Gap of a deformed AKLT model on a decorated dice lattice

Put a spin 3/2 on each vertex of degree 3 and a spin 3 on each vertex of degree 6 of the dice lattice (the hubs), and 5 spins 1 along each edge. Ω is the valence-bond state with one spin-½ singlet on each bond, and with its amplitudes multiplied by √2/2 for each spin 1 in the state Sᶻ = 0. H sums, over neighbouring pairs, the projector on their states that never occur in Ω, which is its unique ground state. Bound the gap Δ on all large tori.

All bounds and ranges are rounded outwards (lower limits down, upper ones up). The percentage width comes from the printed bounds.

A star is a hub with ℓ sites on each leg. Its zero-energy states are labelled by a free spin ½ at the end of each leg. Their Gram matrix is the hub's symmetrizer, with each site multiplying its leg's σᶻ by −3/5 and σˣ, σʸ by −1/5. Normalized to mean 1, it has the eigenvalues
degree 3, ℓ = 1: 64/75 (×4), 14/15 (×2), 34/25 (×2)
degree 3, ℓ = 2: 1792/1875 (×4), 1798/1875 (×2), 706/625 (×2)
degree 6, ℓ = 1: 0.6441 (×5), 0.6872 (×9), 0.7780 (×5), 1.425 (×10), 1.656 (×2), 3.195 (×2), and others in between
degree 6, ℓ = 2: 0.8771 (×5), 0.8792 (×9), 0.8832 (×5), 1.198 (×10), 1.205 (×2), 1.699 (×2), and others in between

Neighbouring stars share 2ℓ − 5 sites. Let δ be the cosine of the least nonzero angle between their zero-energy spaces, which such Gram matrices determine. The projectors P on the stars' excited states obey {P,P′} ≥ −δ(tP + P′/t) for any t > 0, and other pairs commute. So ΣP has a gap of at least 1 − (3√2)δ:
ℓ | shared sites b | (3/5)ᵇ, for comparison | δ ≤ | 1 − (3√2)δ ≥ | seconds, including any work on the star's gap below
3 | 1 | 0.600 | 0.6 | −1.546 | 0.3
4 | 3 | 0.216 | 0.216 | 0.083 | 4
5 | 5 | 0.0778 | 0.0778 | 0.669 | 2

The star with ℓ = 1 can be diagonalized. Its lowest sectors:
degree | Sᶻ | states | zero modes | next level ≥
3 | 1/2 | 22 | 3 | 0.4408
3 | 3/2 | 17 | 1 | 0.2949
3 | 5/2 | 10 | 0 | 0.1335
3 | 7/2 | 4 | 0 | 0.8571
6 | 0 | 673 | 20 | 0.1693
6 | 1 | 644 | 15 | 0.13
6 | 2 | 560 | 6 | 0.0683
6 | 3 | 435 | 1 | 0.0274
6 | 4 | 294 | 0 | 0.0084
6 | 5 | 168 | 0 | 0.1152
Longer legs are glued on one at a time, each sharing one site with the star. Parts with gaps e and e′, whose zero-energy spaces meet at cosine d, have a joint gap of at least [e + e′ − √((e − e′)² + 4ee′d²)]/2. A star's terms add up to at least eP, and no bond lies in more than two stars, so H ≥ (e/2)ΣP.
For ℓ = 4, a leg has e′ ≥ 0.3527. At degree 3 the steps have d ≤ 0.596, 0.588, 0.591 and leave e ≥ 0.0735, 0.0444, 0.0275. At degree 6 the steps have d ≤ 0.608, 0.605, 0.598, 0.596, 0.593, 0.591 and leave e ≥ 0.00524, 0.0033, 0.00211, 0.00135, 0.000874, 0.000568. So Δ ≥ 0.000568 × 0.083/2 ≥ 0.0000235.
For ℓ = 5, a leg has e′ ≥ 0.2733. At degree 3 the steps have d ≤ 0.602, 0.592, 0.597 and leave e ≥ 0.0688, 0.0404, 0.0245. At degree 6 the steps have d ≤ 0.612, 0.611, 0.602, 0.602, 0.596, 0.597 and leave e ≥ 0.00519, 0.00322, 0.00204, 0.00129, 0.00083, 0.000533. So Δ ≥ 0.000533 × 0.669/2 ≥ 0.000178.

Upper bound. Act on Ω with Σ(−1)ⁱuᵢOᵢ over the spins 1 of one edge, which by symmetry gives a state orthogonal to it. On that edge and its two hubs, Ω is an unknown mixture within 18 zero-energy states, so the trial energy lies between the extreme eigenvalues of a problem of that size:
O | u | trial energy
Sᶻ | 1, 1, 1, 1, 1 | 0.135 to 0.202
Sᶻ | 4, 2, 5, 2, 4 | 0.132 to 0.2
S⁺ | 1, 1, 1, 1, 1 | 0.581 to 0.628
S⁺ | 3, 3, 5, 3, 5 | 0.58 to 0.627

So the model is gapped, with 0.000178 ≤ Δ ≤ 0.2, a width of 99.9% of the upper bound.